Overlapping pair projectors on a square

Each site has d states, and Pᵢⱼ projects two sites on the pair state (i,j) = Σₖ|kk⟩/√d. Enclose the lowest eigenvalue E₀ of
  (a) H = −3P₁₂ − 3P₁₄ − 2P₂₃ − 2P₃₄, with d = 3
  (b) H = −P₁₂ − P₁₄ − P₂₃ − P₃₄, with d = 5
  (c) H = −3P₁₂ − 4P₁₄ − 3P₂₃ − 4P₃₄, with d = 3

Bounds are rounded outwards (lower ones down, upper ones up).

(a) Giving each term its own lowest eigenvalue, E₀ ≥ −10. Two projectors that share a site obey PP′P = P/d², so their ranges overlap by 1/d. Divide each bond's coupling into weights w for its two ends. Around one site, Σ wP is then at most the top eigenvalue of the Gram matrix with diagonal w and other entries √(ww′)/d. That matrix is diagonal plus rank one, so a number λ, no less than any w, is at least that eigenvalue if Σ w/(dλ − (d − 1)w) ≤ 1. Split −H into the left sides of
  (3/2)P₁₂ + (3/2)P₁₄ ≤ 2, as 1.5/3 + 1.5/3 = 1
  (3/2)P₁₂ + (3/2)P₂₃ ≤ 2, as 1.5/3 + 1.5/3 = 1
  (1/2)P₂₃ + (1/2)P₃₄ ≤ 2/3, as 0.5/1 + 0.5/1 = 1
  (3/2)P₁₄ + (3/2)P₃₄ ≤ 2, as 1.5/3 + 1.5/3 = 1
So E₀ ≥ −20/3 ≥ −6.6667.

For an upper bound, take a + b with a = (1,2)(3,4), b = (1,4)(2,3). Two such products, drawn together, form loops, and overlap by d^(loops − pairs). Pᵢⱼ multiplies that by 1 if i and j are an odd number of steps apart on a loop, by 1/d if an even number, and by 1/d² if on different loops. So
  ⟨a|H|a⟩ = −(5 + 5/9) = −50/9
  ⟨a|b⟩ = 1/3, ⟨a|H|b⟩ = −(1/3)(10) = −10/3
  ⟨b|H|b⟩ = −(5 + 5/9) = −50/9
and ⟨H⟩ = [−50/9 + 2·(−10/3) − 50/9]/[1 + 2·(1/3) + 1] = −20/3 ≤ −6.6666. The bounds meet, so E₀ = −20/3 ≈ −6.6667.

(b) Term by term, E₀ ≥ −4. Split −H into the left sides of
  (1/2)P₁₂ + (1/2)P₁₄ ≤ 0.6, as 0.5/1 + 0.5/1 = 1
  (1/2)P₁₂ + (1/2)P₂₃ ≤ 0.6, as 0.5/1 + 0.5/1 = 1
  (1/2)P₂₃ + (1/2)P₃₄ ≤ 0.6, as 0.5/1 + 0.5/1 = 1
  (1/2)P₁₄ + (1/2)P₃₄ ≤ 0.6, as 0.5/1 + 0.5/1 = 1
So E₀ ≥ −12/5 = −2.4.

For an upper bound, take a + b with a = (1,2)(3,4), b = (1,4)(2,3). So
  ⟨a|H|a⟩ = −(2 + 2/25) = −52/25
  ⟨a|b⟩ = 1/5, ⟨a|H|b⟩ = −(1/5)(4) = −4/5
  ⟨b|H|b⟩ = −(2 + 2/25) = −52/25
and ⟨H⟩ = [−52/25 + 2·(−4/5) − 52/25]/[1 + 2·(1/5) + 1] = −12/5 = −2.4. The bounds meet, so E₀ = −12/5 = −2.4.

(c) Term by term, E₀ ≥ −14. Split −H into the left sides of
  2P₁₂ + 2P₁₄ ≤ 8/3, as 2/4 + 2/4 = 1
  P₁₂ + P₂₃ ≤ 4/3, as 1/2 + 1/2 = 1
  2P₂₃ + 2P₃₄ ≤ 8/3, as 2/4 + 2/4 = 1
  2P₁₄ + 2P₃₄ ≤ 8/3, as 2/4 + 2/4 = 1
So E₀ ≥ −28/3 ≥ −9.3334.

For an upper bound, take a + b with a = (1,2)(3,4), b = (1,4)(2,3). So
  ⟨a|H|a⟩ = −(7 + 7/9) = −70/9
  ⟨a|b⟩ = 1/3, ⟨a|H|b⟩ = −(1/3)(14) = −14/3
  ⟨b|H|b⟩ = −(7 + 7/9) = −70/9
and ⟨H⟩ = [−70/9 + 2·(−14/3) − 70/9]/[1 + 2·(1/3) + 1] = −28/3 ≤ −9.3333. The bounds meet, so E₀ = −28/3 ≈ −9.3333.